One proton and four neutrons in the 0f7/2 shell with a schematic force: bounds on the lowest T = 3/2 level

One proton and four neutrons occupy one j = 7/2 orbit, a finite basis of 16 states. In MeV,
H = n₀ − 3 n₁ + 3 n₃ + n₅ + n₆,
where n_J counts the pairs of angular momentum J = 0, …, 7 (isospin 1 for even J, 0 for odd). Bound E, the lowest of the 45 levels with isospin T = 3/2 and any total spin I.

Bounds are rounded outwards (lower ones down, upper ones up), and the certificate's collected terms down. Gaps and percentages come from the printed numbers.

⟨H⟩ depends only on the mean n_J ≥ 0, so minimizing it under any conditions that every state obeys bounds E from below. There are 5·4/2 = 10 pairs, so E ≥ 10·(−3) = −30. Written as a sum over pairs, T² fixes Y = n₀ + n₂ + n₄ + n₆ at T(T + 1)/2 + 3·5·3/8 = 15/2. These sum rules give −7.50, at n₁ = 5/2 and n₂ = 15/2.

The square of the rank-k multipole operator (k = 1, …, 7) can't be negative. Recoupled into pairs, it is G_k = 5 + 2 Σ R_k(J) n_J ≥ 0, with R_k(J) = −8(−1)^J{7/2 7/2 J; 7/2 7/2 k} (a 6j symbol). The isovector one (k ≥ 1) is G′_k = 15 + 2 (Σ_(J even) − 3 Σ_(J odd)) R_k(J) n_J ≥ 0. The SO(5) quasi-spin Casimir gives n₀ = [(5 − v)(17 − v)/4 + t(t + 1) − 15/4]/8 at seniority v and reduced isospin t. State counting allows (v, t) = (1, 1/2), (3, 3/2), (3, 1/2) and (5, 3/2), with n₀ = 13/8, 7/8, 1/2 and 0, so n₀ ≤ 13/8.

Of these 15 inequalities the minimum violates three. Each step imposes the violated one that raises the bound most. Bounds come from the unrounded minima.
1. G₁ = 5 − (126 n₀ + 118 n₁ + 102 n₂ + 78 n₃ + 46 n₄ + 6 n₅ − 42 n₆ − 98 n₇)/63 is −11.8 there. Imposing G₁ ≥ 0 gives E ≥ −3.81, at n₁ = 5/2, n₄ = 335/88 and n₆ = 325/88. In its place, G₆ (which was −1.7) would give −6.88 and G′₇ (which was −3.7) would give no gain.
2. G′₂ = 15 + (210 n₀ − 510 n₁ + 98 n₂ − 30 n₃ − 70 n₄ + 330 n₅ − 70 n₆ − 294 n₇)/105 is −15/7 there. Imposing G′₂ ≥ 0 gives E ≥ −3.24, at n₁ = 35/24, n₄ = 70/11, n₆ = 25/22 and n₇ = 25/24.
3. G₅ = 5 − (6006 n₀ + 286 n₁ − 3146 n₂ + 78 n₃ + 2678 n₄ − 2178 n₅ + 742 n₆ − 98 n₇)/3003 is −35/33 there. Imposing G₅ ≥ 0 gives E ≥ −3.18, at n₁ ≈ 1.695, n₂ ≈ 0.3047, n₄ ≈ 5.283, n₆ ≈ 1.912 and n₇ ≈ 0.8047. In its place, G₆ (which was −0.27) would give −3.20.
Now all 15 hold. For a certificate, subtract the conditions with rounded multipliers, collect terms, and give all 10 pairs the lowest coefficient:
H ≥ H − 0.688 G₁ − 0.308 G′₂ − 0.0609 G₅ − 0.971 (Y − 15/2)
≥ −1.0820 + 0.9108 n₀ − 0.2096 n₁ − 0.2084 n₂ + 3.9413 n₃ − 0.2091 n₄ + 0.0533 n₅ − 0.2093 n₆ − 0.2099 n₇
≥ −1.0820 − 10·0.2099 ≥ −3.19. The unrounded certificate, which isn't printed, proves the stronger −3.18.
Leaving out one group at a time, the linear program falls to −6.88 without the odd-rank G_k and to −3.81 without the G′_k, and can spare seniority or the even-rank G_k.

Trial states in this sector bound E from above. The one of seniority 1, with n_J ≈ 1.63, 0.21, 1.09, 0.49, 1.96, 0.76, 2.83, 1.04, gives E ≤ 6.06. The best T = 3/2 vector in 51 determinants (10 ms), with n_J ≈ 0.25, 0.86, 1.16, 0.08, 3.86, 0.87, 2.23, 0.68, gives E ≤ 1.04. The best vector's excess of 4.23 MeV over −3.19 comes from the certificate's terms (multiplier times value in the unrounded state), led by 0.308·9.17 for G′₂ (67%), 0.688·0.556 for G₁ (9%), 4.1512·0.0849 for n₃ (8%), 1.1207·0.253 for n₀ (7%) and 0.2632·0.873 for n₅ (5%).

For O of the form a†a†a† (T1) or a†a†a (T2), the three-body terms of O†O + OO† ≥ 0 cancel, which leaves 37 matrix conditions on the n_J, of size ≤ 8. Step 3 violates nine, above all T2 at rank 3/2 and isospin 1/2. That one implies −18 n₀ − 77 n₁ + 105 n₂ + 94 n₃ − 9 n₄ + 134 n₅ − 3 n₆ − 18 n₇ ≥ 0, where step 3 has −166, and this cut alone gives −2.40. With all 37, a minimum (uncertified) has n_J ≈ 0.24, 1.64, 1.46, 0.00, 2.65, 0.35, 3.15, 0.51.
conditions | E ≥ | gap | time
sum rules | −7.50 | 198% | <1 ms
linear program | −3.18 | 98% | 2 ms
+ T1 | −3.18 | 98% | 30 ms
+ T2 | −1.19 | 52% | 60 ms
Gaps to the upper bound are shares of the 4.31 MeV of binding below 5.35, the mean energy of all T = 3/2 states. So −1.19 ≤ E ≤ 1.04 MeV, with the lower bound from the T2 row, whose own certificate isn't printed.

With one proton, other numbers of neutrons and the least isospin that each allows, the two lower bounds and the upper one are:
neutrons | levels | linear program | + T1, T2 | E ≤
2 | 16 | −3.86 | −3.42 | −2.17
3 | 34 | −3.99 | −2.76 | −0.85
4 | 45 | −3.18 | −1.19 | 1.04
5 | 38 | −1.25 | 1.30 | 3.85
6 | 21 | 1.47 | 4.79 | 7.85
The second difference E(3) + E(5) − 2E(4) is therefore between −3.54 and 5.38 MeV. Its sign is left open.